Closed-walk bounds for the Γ-matrix Kitaev model on the plaquette square lattice, K = (2, 3)

Spins 3/2, each with five anticommuting Hermitian matrices Γ that square to 1, sit on the infinite plaquette square lattice. Its 2D cell has four sites (A1 to A4), and A2(0,−1) is A2 shifted by (0,−1) cells. Each cell's eight bonds form two symmetry classes:
class 1, K₁ = 2: A1–A2, A1–A4, A2–A3, A3–A4 (making squares)
class 2, K₂ = 3: A1–A2(0,−1), A1–A4(−1,0), A2–A3(−1,0), A3–A4(0,1) (making squares)
A site uses a different Γ for each of its bonds in H = Σ K ΓᵢΓⱼ. Bound the ground-state energy per site, e, without assuming a flux sector.

Bounds are rounded outwards (lower ones down, upper ones up), and any percentage after “over” down. Gaps come from the printed bounds.

Kitaev's mapping turns H into free Majorana fermions with conserved bond signs uᵢⱼ = −uⱼᵢ = ±1. For the best signs, e = −⟨|ε|⟩/2, averaged over the eigenvalues ε of Mᵢⱼ = iKuᵢⱼ. Row sums show |ε| ≤ 10. The moments μₙ = ⟨εⁿ⟩ count closed walks, and odd loops cancel against their reverses. Let w₁, w₂, w₃, w₄, w₅ be the mean product of iu around these loops, from −1 (π flux) to 1:
w₁: A1–A2(0,−1)–A3(−1,−1)–A4(−1,0), one square a cell
w₂: A1–A2–A3(−1,0)–A4(−1,0), two squares a cell
w₃: A1–A2–A3–A4, one square a cell
w₄: A1–A4–A3(0,−1)–A2(0,−1)–A3(−1,−1)–A4(−1,0), four hexagons a cell
w₅: A1–A4–A3–A2–A3(−1,0)–A4(−1,0), four hexagons a cell
With ΣK² = 26 at A1,
  μ₂ = 26
  μ₄ = 1158 + 162w₁ + 144w₂ + 32w₃
  μ₆ = 60788 + 16524w₁ + 16848w₂ + 4224w₃ + 3888w₄ + 1728w₅
  μ₈ = 3486600 + 1362744w₁ + 1515168w₂ + 410624w₃ + 627264w₄ + 290304w₅ + 235296v
where −1 ≤ v ≤ 1 averages the 36 further loops a cell that 8 steps can trace.

Cauchy–Schwarz gives e ≥ −√μ₂/2 ≥ −2.5496. An even polynomial that touches t = |ε| from above at 4 and 6 uses more:
  71424 + 9328t² − 128t⁴ + t⁶ − 48000t = (t − 4)²(t − 6)²(124 + 20t + t²) ≥ 0.
Averaging gives 48000⟨|ε|⟩ ≤ 226516 − 4212w₁ − 1584w₂ + 128w₃ + 3888w₄ + 1728w₅, which is at most 238056, at w₁ = −1, w₂ = −1, w₃ = 1, w₄ = 1 and w₅ = 1. So e ≥ −9919/4000 = −2.47975.

For a trial sector, take u = 1 along each bond as listed, but −1 on A1–A4 and A2–A3, repeated in every cell. Then w₁ = −1, w₂ = −1, w₃ = −1, w₄ = 1 and w₅ = 1, and this sector has μ₄ = 820 and μ₆ = 28808. Hölder's inequality gives e ≤ −√(μ₂³/μ₄)/2 ≤ −2.3148, and polynomials under |ε| of degree 8, 12 and 60 give −2.4305, −2.4542 and −2.4654. An uncertified band sum is −2.4654.

Any even polynomial above |ε| on [0, 10] bounds e from below once every loop is given its worst flux. A linear program picks one of each degree, and Sturm's theorem checks it. The last two columns describe the uncertified optimum, and like the gap they use the loop relations.
degree | loop types | e ≥ | with loop relations | relative gap to −2.4654 | touches at t | w₁, w₂, w₃, w₄
2 | 0 | −2.5496 | −2.5496 | 3.4% | 5.1 | –
4 | 3 | −2.5176 | −2.5176 | 2.1% | 4.9, 10.0 | −1, −1, −1
6 | 5 | −2.4767 | −2.4766 | 0.45% | 3.7, 6.2 | −1, −1, −1, 1
8 | 15 | −2.4767 | −2.4739 | 0.34% | 3.6, 6.1, 10.0 | −1, −1, −1, 1
10 | 43 | −2.4767 | −2.4681 | 0.11% | 3.0, 5.4, 6.9 | −0.99, −0.99, −0.99, 1
12 | 181 | −2.4767 | −2.4673 | 0.077% | 2.7, 5.0, 6.6, 10.0 | −1, −1, −1, 1
Loops of types 2 and 3 merge into one of type 5, whose sign is their product. That relation requires −w₂ + w₃ + w₅ ≤ 1. Without the relations, the optimum at degree 6 has w₂ = −1, w₃ = −0.83 and w₅ = 1, which makes the left side 1.17.

The best lower bound is the table's entry for degree 12 with loop relations, from a separate polynomial that isn't printed. So −2.4673 ≤ e ≤ −2.4654. At degree 12 with the loop relations, w₁ ≥ −0.98 would force e ≥ −2.4652, so over 99% of those squares have π flux; and w₂ ≥ −0.97 would force e ≥ −2.4649, so over 98% of those squares have π flux; and w₃ ≥ −0.85 would force e ≥ −2.4652, so over 92% of those squares have π flux. Only w₁, w₂ and w₃ were tested in this way.